Lehmann's bounds on two ¹Σ⁺ levels of LiHeH₂⁵⁺ (line with spacings R, 2R/3 and R, R = 1.25 bohr)

Two electrons move in the continuum around fixed nuclei: H(1), Li, He and H(2) lie on a line in that order, with spacings R, 2R/3 and R, where R = 1.25. In atomic units Ĥ = h₁ + h₂ + 1/r₁₂, with h = −∇²/2 − 1/r_H(1) − 3/r_Li − 2/r_He − 1/r_H(2). Energies omit the nuclear repulsion, 6/0.8333 + 2/1.25 + 3/1.25 + 2/2.0833 + 3/2.0833 + 1/3.3333 ≈ 13.900. The point group is C∞v, of whose rotations about the z axis only multiples of 45° are used to sort the states. In the sector ¹Σ⁺ (totally symmetric), the levels are E₀ ≤ E₁ ≤ …, with each multiplet counted once. Enclose the lowest few together.

Energy bounds are rounded outwards (lower ones and ρ down, upper ones up), and certified gaps are rounded up. The height above E₀ and its percentage come from the printed bounds.

The states of h below −1.69 are counted by the eigenvalues above 1 of its Birman–Schwinger kernel. Expanding that in 1540 Sturmians, with a bound on the rest, shows that eigenvalue number 16 is at most 0.968, so there are only 15: 7×σ + 3×π + δ. Gaussian orbitals |i⟩ approximate those, and 3×π + 5×σ + δ more allow for correlation. Bounds on their residuals prove h ≥ Σ eᵢ|i⟩⟨i| − 1.69(1 − P), where P projects on all 28. These are the main ones used below, with their radius about the centre of charge, their mean inverse distance from each kind of centre (which shows where they sit) and their e:

orbital | √⟨r²⟩ | ⟨1/r_H(1)⟩ | ⟨1/r_Li⟩ | ⟨1/r_He⟩ | ⟨1/r_H(2)⟩ | e
1σ | 0.610 | 0.72 | 2.85 | 1.51 | 0.53 | −8.363
2σ | 0.943 | 0.62 | 1.42 | 2.00 | 0.78 | −5.425
3σ | 1.65 | 1.14 | 0.96 | 0.69 | 0.57 | −3.675
4σ | 1.9 | 0.49 | 0.77 | 0.86 | 1.21 | −2.975
5σ | 1.8 | 0.74 | 0.70 | 0.79 | 0.46 | −2.746
6σ | 3.0 | 0.53 | 0.54 | 0.43 | 0.35 | −1.880

Without repulsion a configuration has its bare energy, the sum of its e. A state with an electron outside P is only known to lie above −8.363 − 1.69 = −10.053, a ceiling on every bound from these orbitals. Bazley's projection restores part of the repulsion: by Cauchy–Schwarz, 1/r₁₂ is at least the operator that is (Q r₁₂ Q)⁻¹ on a set Q of configurations and 0 elsewhere, so that replacement lowers every level.

Alone in Q, a configuration is lifted by 1/⟨r₁₂⟩, which is less than its true ⟨1/r₁₂⟩, while the others stay at their bare energies. The lowest few are:

sector | configuration | bare | ⟨r₁₂⟩ | bare + 1/⟨r₁₂⟩ | ⟨1/r₁₂⟩
¹Σ⁺ | (1σ)² | −8.363 − 8.363 = −16.726 | 0.7363 | −15.37 | 1.83
¹Σ⁺ | 1σ 2σ | −8.363 − 5.425 = −13.788 | 0.9329 | −12.72 | 1.50
¹Σ⁺ | 1σ 3σ | −8.363 − 3.675 = −12.038 | 1.546 | −11.39 | 0.895
¹Σ⁺ | 1σ 4σ | −8.363 − 2.975 = −11.338 | 1.950 | −10.83 | 0.736
¹Σ⁺ | 1σ 5σ | −8.363 − 2.746 = −11.109 | 1.726 | −10.53 | 0.714
¹Σ⁺ | (2σ)² | −5.425 − 5.425 = −10.850 | 1.133 | −9.97 | 1.26
¹Σ⁺ | 1σ 6σ | −8.363 − 1.880 = −10.243 | 2.767 | −9.88 | 0.515

That projection supplies a ρ ≤ Eₙ. Take the lowest n Ritz functions ψ of K correlated Gaussians, with upper bounds λ and residuals r = (Ĥ − λ)ψ. If their matrix of (Ĥ − x)(Ĥ − ρ) has k negative eigenvalues, then at least k levels lie between x and ρ, so Eₙ₋ₖ > x. That is Lehmann's bound. Even with half its kinetic energy, h is certified to stay above −13.8. So with T the electrons' kinetic energy and any s > 0, Ĥ + c ≥ (T + s)/2 for c = 27.6 + s/2. Dividing the product by Ĥ + c gives a weighted bound, in which (ρ + c)μ takes the place of ‖r‖² when x is near λ, for a certified μ ≥ 2⟨r|(T + s)⁻¹|r⟩. For comparison, "one by one" estimates the gap from applying that to single functions from the top down, each taking as its ρ the better of the result for the level above and Bazley's bound on it.

¹Σ⁺ has 12·13/2 (σ⊗σ) + 6·7/2 (π⊗π) + 2·3/2 (δ⊗δ) = 102 configurations. With Q made from the lowest orbitals:

orbitals | size of Q | E₀ ≥ | E₁ ≥ | E₂ ≥
1 | 1 | −15.368 | −13.788 | −12.038
2 | 3 | −15.331 | −12.681 | −12.038
4 | 4 | −15.322 | −12.681 | −12.038
5 | 7 | −15.289 | −12.680 | −11.352
7 | 16 | −15.272 | −12.621 | −11.343
15 | 35 | −15.257 | −12.615 | −11.316
21 | 61 | −15.241 | −12.556 | −11.308
28 | 102 | −15.140 | −12.505 | −11.249

Take n = 2, ρ = −11.249, s = 5 and c = 30.1. In brackets is each Ritz value's gap to its weighted lower bound, with both rounded outwards:

K | λ₀ | λ₁ | seconds
8 | −14.928 (1.139) | −12.250 (3.578) | 0.3
16 | −14.998 (0.331) | −12.360 (1.590) | 0.6
32 | −15.022 (0.078) | −12.404 (0.437) | 1.4
64 | −15.027 (0.014) | −12.415 (0.074) | 3.6
128 | −15.0284 (0.0017) | −12.4172 (0.0090) | 12
256 | −15.02856 (0.00016) | −12.41739 (0.00101) | 44

At K = 256, the certified gaps compare with the estimates from the matrix's diagonal alone:

level | ‖r‖²/(ρ − λ) | unweighted gap | μ(ρ + c)/(ρ − λ) | weighted gap | one by one
E₀ | 0.651/3.77956 ≈ 0.17 | 0.18 | 3.05×10⁻⁵·18.851/3.77956 ≈ 0.00015 | 0.00016 | 0.00021
E₁ | 0.694/1.16839 ≈ 0.59 | 0.60 | 6.17×10⁻⁵·18.851/1.16839 ≈ 0.0010 | 0.00101 | 0.0010

level | leading configurations (uncertified) | best enclosure | height above E₀
E₀ | (1σ)² 97% | [−15.02872, −15.02856] | —
E₁ | 1σ 2σ 94% | [−12.41840, −12.41739] | [2.61016, 2.61133] (±0.022%)